Mean-field theory and entanglement in the XY model in a field on a triangle with a tail

Each site has a spin ½ with Pauli matrices X, Y, Z, and a string is a product of these. Is the lowest energy of a product of single-site states also a lower bound on the lowest eigenvalue E₀?
  (a) H = −2X₁X₂ − 2X₁X₃ − 2X₂X₃ − 2X₃X₄ − 2Y₁Y₂ − 2Y₁Y₃ − 2Y₂Y₃ − 2Y₃Y₄ − X₁ − X₂ − X₃ − X₄
  (b) H = X₁X₂ − X₁X₃ + X₂X₃ + 2X₃X₄ + Y₁Y₂ − 2Y₁Y₃ − 2Y₂Y₃ − 2Y₃Y₄ − 2Z₁ − Z₂ − 5Z₃ − Z₄

Bounds are rounded outwards (lower ones down, upper ones up). Percentages come from the rounded numbers as printed.

(a) Such a product, with Bloch vectors (xᵢ, yᵢ, zᵢ), has the energy E = −2x₁x₂ − 2x₁x₃ − 2x₂x₃ − 2x₃x₄ − 2y₁y₂ − 2y₁y₃ − 2y₂y₃ − 2y₃y₄ − x₁ − x₂ − x₃ − x₄. Each vector has length at most 1, so with one Lagrange multiplier for each site,
  L = 5(x₁² + y₁²) + 5(x₂² + y₂²) + 7(x₃² + y₃²) + 3(x₄² + y₄²) ≤ 20,
and completing the squares gives
  2E + L + 4 = (1/3)(−2y₃ + 3y₄)² + (1/3)(−2x₃ + 3x₄ − 1)² + (1/5)(5y₁ − 2y₂ − 2y₃)² + (7/15)(3y₂ − 2y₃)² + 3y₃² + (1/5)(5x₁ − 2x₂ − 2x₃ − 1)² + (7/15)(3x₂ − 2x₃ − 1)² + 3(x₃ − 1)².
So every product of single-site states, and every mixture of them, has E ≥ −(20 + 4)/2 = −12.

Now allow entanglement, and start from the state with X₁ = X₂ = X₃ = X₄ = 1. With c = cos θ and s = sin θ, U = exp(iθG/2) has U†PU = cP + i·sPG if P anticommutes with G. Apply U in turn for
  G = Z₃Y₄, c₁ = 24/25, s₁ = −7/25
  G = Z₁Y₂, c₂ = 24/25, s₂ = −7/25
  G = Y₂Z₃, c₃ = 24/25, s₃ = −7/25
  G = Z₁Y₃, c₄ = 24/25, s₄ = −7/25
Only products of the fixed strings have nonzero means in the starting state, so ⟨X₁X₂⟩ = ⟨X₃X₄⟩ = c₃c₄ = 576/625, ⟨X₁X₃⟩ = c₁c₂c₃ = 13824/15625, ⟨X₂X₃⟩ = c₁c₂c₄ + s₂s₃s₄ = 13481/15625, ⟨Y₁Y₂⟩ = −s₂c₄ + c₁c₂s₃s₄ = 133224/390625, ⟨Y₁Y₃⟩ = c₁s₂s₃c₄ − c₂s₄ = 133224/390625, ⟨Y₂Y₃⟩ = −c₁s₃ = 168/625, ⟨Y₃Y₄⟩ = −s₁c₃ = 168/625, ⟨X₁⟩ = c₂c₄ + c₁s₂s₃s₄ = 351768/390625, ⟨X₂⟩ = c₂c₃ = 576/625, ⟨X₃⟩ = c₁c₃c₄ = 13824/15625, ⟨X₄⟩ = c₁ = 24/25. This gives ⟨H⟩ = −2·(576/625) − 2·(13824/15625) − 2·(13481/15625) − 2·(576/625) − 2·(133224/390625) − 2·(133224/390625) − 2·(168/625) − 2·(168/625) − 351768/390625 − 576/625 − 13824/15625 − 24/25 ≤ −13.2877. That is 11% deeper than the bound on products. So mean-field theory gives no lower bound, and every ground state is entangled.

On any set of mutually anticommuting strings P, Σ⟨P⟩² ≤ 1, because the operator Σ⟨P⟩P has the mean Σ⟨P⟩² and squares to that same number. These inequalities can be added with weights. The weighted sets
  1 × {Y₁Y₂, X₁}
  1 × {Y₁Y₂, X₂}
  1 × {X₁X₃, Y₁Y₂}
  1 × {X₁X₂, Y₁Y₃}
  2 × {X₂X₃, Y₁Y₃}
  1 × {X₁X₂, Y₂Y₃}
  2 × {X₃X₄, Y₂Y₃}
  1 × {X₁X₃, Y₃Y₄}
  1 × {Y₃Y₄, X₃}
  1 × {Y₃Y₄, X₄}
add up to 2⟨X₁X₂⟩² + 2⟨X₁X₃⟩² + 2⟨X₂X₃⟩² + 2⟨X₃X₄⟩² + 3⟨Y₁Y₂⟩² + 3⟨Y₁Y₃⟩² + 3⟨Y₂Y₃⟩² + 3⟨Y₃Y₄⟩² + ⟨X₁⟩² + ⟨X₂⟩² + ⟨X₃⟩² + ⟨X₄⟩² ≤ 12. By Cauchy–Schwarz, with each squared coupling divided by its coefficient in that sum,
  ⟨H⟩² ≤ 12·(4/2 + 4/2 + 4/2 + 4/2 + 4/3 + 4/3 + 4/3 + 4/3 + 1 + 1 + 1 + 1) = 208,
so all states have ⟨H⟩ ≥ −4√13 ≥ −14.4223.

Hence −14.4223 ≤ E₀ ≤ −13.2877, a gap of 8.5% of the trial energy's depth below the spectrum's mean (at 0). Numerically (uncertified) E₀ ≈ −13.4516, so the lower bound has 86% of the slack.

(b) Here E = x₁x₂ − x₁x₃ + x₂x₃ + 2x₃x₄ + y₁y₂ − 2y₁y₃ − 2y₂y₃ − 2y₃y₄ − 2z₁ − z₂ − 5z₃ − z₄. With
  L = 3(x₁² + y₁² + z₁²) + 2(x₂² + y₂² + z₂²) + 6(x₃² + y₃² + z₃²) + 2(x₄² + y₄² + z₄²) ≤ 13,
we have
  2E + L + 13/2 = 2(x₃ + x₄)² + 2(−y₃ + y₄)² + (1/2)(2z₂ − 1)² + (1/2)(2z₄ − 1)² + (1/3)(3z₁ − 2)² + (1/6)(6z₃ − 5)² + (1/2)(x₁ + 2x₂ + x₃)² + (1/10)(5x₁ − 3x₃)² + (13/5)x₃² + (1/2)(y₁ + 2y₂ − 2y₃)² + (1/2)(−y₁ + 2y₃)² + 2y₁².
So every product of single-site states has E ≥ −(13 + 13/2)/2 = −39/4 = −9.75.

Now allow entanglement, and take these blocks side by side (unnormalized, with Z = 1 on ↑):
  |↑⟩ on site 1, with ⟨X₁⟩ = ⟨Y₁⟩ = 0, ⟨Z₁⟩ = 1
  4|↑↑↑⟩ − |↑↓↓⟩ − |↓↓↑⟩ on sites 2, 3 and 4, with ⟨X₂⟩ = ⟨Y₂⟩ = ⟨X₃⟩ = ⟨Y₃⟩ = 0, ⟨Z₂⟩ = ⟨Z₄⟩ = 8/9, ⟨Z₃⟩ = 7/9, ⟨X₂X₃⟩ = ⟨X₃X₄⟩ = −4/9, ⟨Y₂Y₃⟩ = ⟨Y₃Y₄⟩ = 4/9
A term's mean is the product of its parts' means in the blocks. This gives ⟨H⟩ = −4/9 + 2·(−4/9) − 2·(4/9) − 2·(4/9) − 2 − 8/9 − 5·(7/9) − 8/9 = −97/9 ≤ −10.7777. That is 11% deeper than the bound on products, so the ground state is entangled.

The weighted sets
  1 × {X₁X₃, Y₁Y₂, Z₁}
  3 × {X₂X₃, Y₁Y₂, Z₂}
  5 × {X₁X₂, Y₁Y₃, Z₁}
  1 × {X₂X₃, Y₁Y₃, Z₃}
  2 × {X₃X₄, Y₁Y₃, Z₃}
  8 × {X₃X₄, Y₂Y₃, Z₃}
  4 × {X₁X₃, Y₃Y₄, Z₃}
  1 × {X₂X₃, Y₃Y₄, Z₃}
  3 × {Y₃Y₄, Z₄}
add up to 5⟨X₁X₂⟩² + 5⟨X₁X₃⟩² + 5⟨X₂X₃⟩² + 10⟨X₃X₄⟩² + 4⟨Y₁Y₂⟩² + 8⟨Y₁Y₃⟩² + 8⟨Y₂Y₃⟩² + 8⟨Y₃Y₄⟩² + 6⟨Z₁⟩² + 3⟨Z₂⟩² + 16⟨Z₃⟩² + 3⟨Z₄⟩² ≤ 28. By Cauchy–Schwarz,
  ⟨H⟩² ≤ 28·(1/5 + 1/5 + 1/5 + 4/10 + 1/4 + 4/8 + 4/8 + 4/8 + 4/6 + 1/3 + 25/16 + 1/3) = 1897/12,
so all states have ⟨H⟩ ≥ −12.5732.

Hence −12.5732 ≤ E₀ ≤ −10.7777, a gap of 17% of the trial energy's depth below the spectrum's mean (at 0). Numerically E₀ ≈ −10.9986, so the lower bound has 88% of the slack.